A relativistic kinetic energy with a quadratic-plus-quartic potential in three dimensions

(a) A particle in three dimensions has H = √(p² + M²) + V with M = 2 and V = 2r⁴ + r²/4 (ħ = c = 1). Enclose its lowest energy E₀ with angular momentum ℓ = 2.
(b) As in (a), with V = 2r⁴ + r²/2.
(c) As in (a), with V = 2r⁴ + 9r².

Bounds are rounded outwards (lower ones down, upper ones up), and Kato's constant is rounded down. Gaps and percentages come from the rounded numbers as printed.

(a) Writing ψ = r²Yf(r), with Y a spherical harmonic, makes f a radial function in 7 dimensions, on which |p| acts as it does there. As e^(−t|p|) preserves positivity, Barta's |p| ≥ (|p|φ)/φ holds for φ > 0. On the Poisson kernel b(b² + r²)^(−4), and on its integral over b, |p| acts as −∂/∂b. By Cauchy–Schwarz, √(p² + M²) ≥ k|p| + M√(1 − k²) for 0 ≤ k ≤ 1.

Kato's inequality has the constant 8/π > 5/2 here, so |p| ≥ (5/2)/r. With k = 4/5 and U = V + (4/5)((5/2)/r),
  r(U − 27/8) = 2r⁵ + r³/4 − 27r/8 + 2 = (r − 3/4)²(2r³ + 80r²/27 + 94r/27 + 32/9) + r⁴/27 + 19r³/216 ≥ 0
so E₀ ≥ 27/8 + 6/5 = 183/40 > 4.57.

φ = (4/9 + r²)^(−3) gives |p| ≥ 4/(4/9 + r²). With k = 12/13 and U = V + (12/13)(4/(4/9 + r²)),
  (9r² + 4)(U − 35/8) = 18r⁶ + 41r⁴/4 − 307r²/8 + 409/26 = (r² − 2/3)²(18r² + 1971/64) + (221/64)(r² − 10/13)² ≥ 0
so E₀ ≥ 35/8 + 10/13 = 535/104 > 5.14.

φ = (1 + r²)^(−4) gives |p| ≥ (7 − r²)/(1 + r²). With k = 12/13 and U = V + (12/13)((7 − r²)/(1 + r²)),
  (r² + 1)(U − 91/20) = 2r⁶ + 9r⁴/4 − 679r²/130 + 497/260 = (r² − 3/5)²(2r² + 53/20) + 2(r² − 449/650)² + 679/211250 ≥ 0
so E₀ ≥ 91/20 + 10/13 = 1383/260 > 5.31.

Upper bound. The state f = e^(−a²r²/2) has ⟨H⟩ ≤ √(7a²/2 + 4) + 63/(2a⁴) + 7/(8a²), by concavity of the root. That is least near a = 2.40, and a = 12/5 gives E₀ ≤ 2√151/5 + 4375/4608 + 175/1152 < 6.02.

So 5.31 ≤ E₀ ≤ 6.02, a gap of 18% of the height above M + min V (3.89). Numerically (uncertified) E₀ ≈ 5.892. On the same scale the lower bounds 4.57, 5.14 and 5.31 miss it by 34%, 19% and 15%, and the upper by 3.3%.

(b) Kato's inequality has the constant 8/π > 5/2 here, so |p| ≥ (5/2)/r. With k = 4/5 and U = V + (4/5)((5/2)/r),
  r(U − 57/16) = 2r⁵ + r³/2 − 57r/16 + 2 = r(r − 3/4)²(2r² + 3r + 31/8) + (33/8)(r − 245/352)² + 149/90112 ≥ 0
so E₀ ≥ 57/16 + 6/5 = 381/80 > 4.76.

φ = (4/9 + r²)^(−3) gives |p| ≥ 4/(4/9 + r²). With k = 12/13 and U = V + (12/13)(4/(4/9 + r²)),
  (9r² + 4)(U − 68/15) = 18r⁶ + 25r⁴/2 − 194r²/5 + 2944/195 = (r² − 2/3)²(18r² + 57/2) + 8(r² − 11/20)² + 7/650 ≥ 0
so E₀ ≥ 68/15 + 10/13 = 1034/195 > 5.30.

φ = (1 + r²)^(−4) gives |p| ≥ (7 − r²)/(1 + r²). With k = 12/13 and U = V + (12/13)((7 − r²)/(1 + r²)),
  (r² + 1)(U − 47/10) = 2r⁶ + 5r⁴/2 − 333r²/65 + 229/130 = (r² − 3/5)²(2r² + 1145/234) + 4r⁴/585 + 28r²/975 ≥ 0
so E₀ ≥ 47/10 + 10/13 = 711/130 > 5.46.

Upper bound. The state f = e^(−a²r²/2) has ⟨H⟩ ≤ √(7a²/2 + 4) + 63/(2a⁴) + 7/(4a²), by concavity of the root. That is least near a = 2.44, and a = 5/2 gives E₀ ≤ 3√46/4 + 504/625 + 7/25 = 679/625 + 3√46/4 < 6.18.

So 5.46 ≤ E₀ ≤ 6.18, a gap of 18% of the height above M + min V (4.04). Numerically (uncertified) E₀ ≈ 6.041. On the same scale the lower bounds 4.76, 5.30 and 5.46 miss it by 32%, 18% and 14%, and the upper by 3.4%.

(c) Kato's inequality has the constant 8/π > 5/2 here, so |p| ≥ (5/2)/r. With k = 12/13 and U = V + (12/13)((5/2)/r),
  r(U − 279/40) = 2r⁵ + 9r³ − 279r/40 + 30/13 = r(r − 1/2)²(2r² + 2r + 21/2) + 10(r − 12/25)² + 6/1625 ≥ 0
so E₀ ≥ 279/40 + 10/13 = 4027/520 > 7.74.

φ = (1/4 + r²)^(−3) gives |p| ≥ 3/(1/4 + r²). With k = 24/25 and U = V + (24/25)(3/(1/4 + r²)),
  (4r² + 1)(U − 81/10) = 8r⁶ + 38r⁴ − 117r²/5 + 171/50 = 8r²(r² − 1/4)² + 42(r² − 239/840)² + 67/3360 ≥ 0
so E₀ ≥ 81/10 + 14/25 = 433/50 = 8.66.

φ = (4/9 + r²)^(−4) gives |p| ≥ (14/3 − 3r²/2)/(4/9 + r²). With k = 24/25 and U = V + (24/25)((14/3 − 3r²/2)/(4/9 + r²)),
  (9r² + 4)(U − 83/10) = 18r⁶ + 89r⁴ − 2583r²/50 + 178/25 = 18r²(r² − 3/10)² + (499/5)(r² − 666/2495)² + 554/62375 ≥ 0
so E₀ ≥ 83/10 + 14/25 = 443/50 = 8.86.

Upper bound. The state f = e^(−a²r²/2) has ⟨H⟩ ≤ √(7a²/2 + 4) + 63/(2a⁴) + 63/(2a²), by concavity of the root. That is least near a = 3.45, and a = 7/2 gives E₀ ≤ 5√30/4 + 72/343 + 18/7 = 954/343 + 5√30/4 < 9.63.

So 8.86 ≤ E₀ ≤ 9.63, a gap of 10% of the height above M + min V (7.43). Numerically (uncertified) E₀ ≈ 9.427. On the same scale the lower bounds 7.74, 8.66 and 8.86 miss it by 23%, 10% and 7.6%, and the upper by 2.7%.